A Delsarte–Yudin test of a Reed–Solomon code of length 2 and dimension 2 over GF(7) with all antipodes as a ground state of 1/r² on S¹¹

N = 98 classical particles lie on the unit sphere in ℝ¹², and r is the chord between two. The energy E sums 1/r² over all 4753 pairs, and E₀ is its minimum. The candidate is the values of all polynomials of degree below 2 over GF(7) at 2 fixed points, with each symbol replaced by a vertex of a regular simplex in ℝ⁶ centred at 0 and the whole vector normalized, together with their negatives.

Bounds are rounded outwards (lower ones down, upper ones up). Unlike other decimals, differences from a bound (also as percentages) use its printed value, and shares of the slack are rounded so that they add up.

Words that differ in w places have the inner product 1 − (7/12)w. Any 2 symbols determine a word, so inclusion–exclusion counts its partners as 12 at w = 1, 36 at w = 2. The negatives repeat each count with the opposite sign.

With t = x·y = 1 − r²/2, a pair has f(t) = 1/(2 − 2t). The zonal polynomials of S¹¹ are P₁ = t, P₂ = (12t² − 1)/11, P₃ = (14t³ − 3t)/11, P₄ = (224t⁴ − 84t² + 3)/143, P₅ = (288t⁵ − 160t³ + 15t)/143, … Decimals are calculated from unrounded values, and then rounded.
t | partners n | f | P₂ | P₃ | P₄ | P₅
−1 | 1 | 1/4 | 1 | −1 | 1 | −1
−5/12 | 12 | 6/17 | 13/132 | 205/9504 | −3131/92664 | 1475/123552
−1/6 | 36 | 3/7 | −2/33 | 47/1188 | 68/11583 | −97/7722
1/6 | 36 | 3/5 | −2/33 | −47/1188 | 68/11583 | 97/7722
5/12 | 12 | 6/7 | 13/132 | −205/9504 | −3131/92664 | −1475/123552
So E/N = ½ Σ n f = 123283/4760. The candidate's structure factors S_k = 1 + Σ n P_k are S₁ = 0, S₂ = 0, S₃ = 0, S₄ = 6223/3861, S₅ = 0, so it's a 3-design. Any configuration's S_k are sums of squares, and for h = Σ c_k P_k,
2E/N = 98c₀ − h(1) + Σ n (f − h) + Σ_(k≥1) c_k S_k.
A bound needs h ≤ f and c₁, c₂, … ≥ 0.

In an ideal 4-design, the 97 partners would have Σt = −1, Σt² = 43/6, Σt³ = −1, Σt⁴ = 3/4. Radau quadrature puts them at −1 and the roots of 518t² + 58t − 37, that is at −1, −0.329, 0.2171, with weights 0.15, 40.04, 56.8. Let h touch f nearby. The divided differences of f at −1, −1/3, −1/3, 1/5, 1/5 are
order 0: 1/4, 3/8, 3/8, 5/8, 5/8
order 1: 3/16, 9/32, 15/32, 25/32
order 2: 9/64, 45/128, 75/128
order 3: 45/256, 225/512
order 4: 225/1024
Newton's products expand as
t + 1 = 1 + P₁
(t + 1)(t + 1/3) = 5/12 + (4/3) P₁ + (11/12) P₂
(t + 1)(t + 1/3)² = 1/4 + (125/126) P₁ + (55/36) P₂ + (11/14) P₃
(t + 1)(t + 1/3)²(t − 1/5) = 247/7560 + (17/63) P₁ + (649/864) P₂ + (121/105) P₃ + (143/224) P₄
So h = 94139/172032 + (4363/7168) P₁ + (55297/98304) P₂ + (2805/7168) P₃ + (32175/229376) P₄. The slack f − h = (225/1024)(t + 1)(t + 1/3)²(t − 1/5)²/(1 − t) is nonnegative on [−1, 1). Hence E₀/N ≥ (98c₀ − h(1))/2 = (98 × 94139/172032 − 9/4)/2, and
25.688 ≤ E₀/N ≤ 25.900.

These bounds differ by 0.212, which is 20% of the 1.04 saved over random positions. Of the slack, 0.7% comes from t = −5/12, 5.0% from t = −1/6, 0.7% from t = 1/6, 40.1% from t = 5/12 and 53.5% from S₄. The candidate is not a ground state: numerical descent reaches a verified E/N ≤ 25.730, which is below the candidate's E/N by 0.170, or 80% of the gap. So 25.688 ≤ E₀/N ≤ 25.730.

Lower degrees give 24.0 (degree 1, contacts at −0.01), 24.94 (degree 2, contacts at −1, 0.064) and 25.67 (degree 3, contacts at −0.342, 0.212).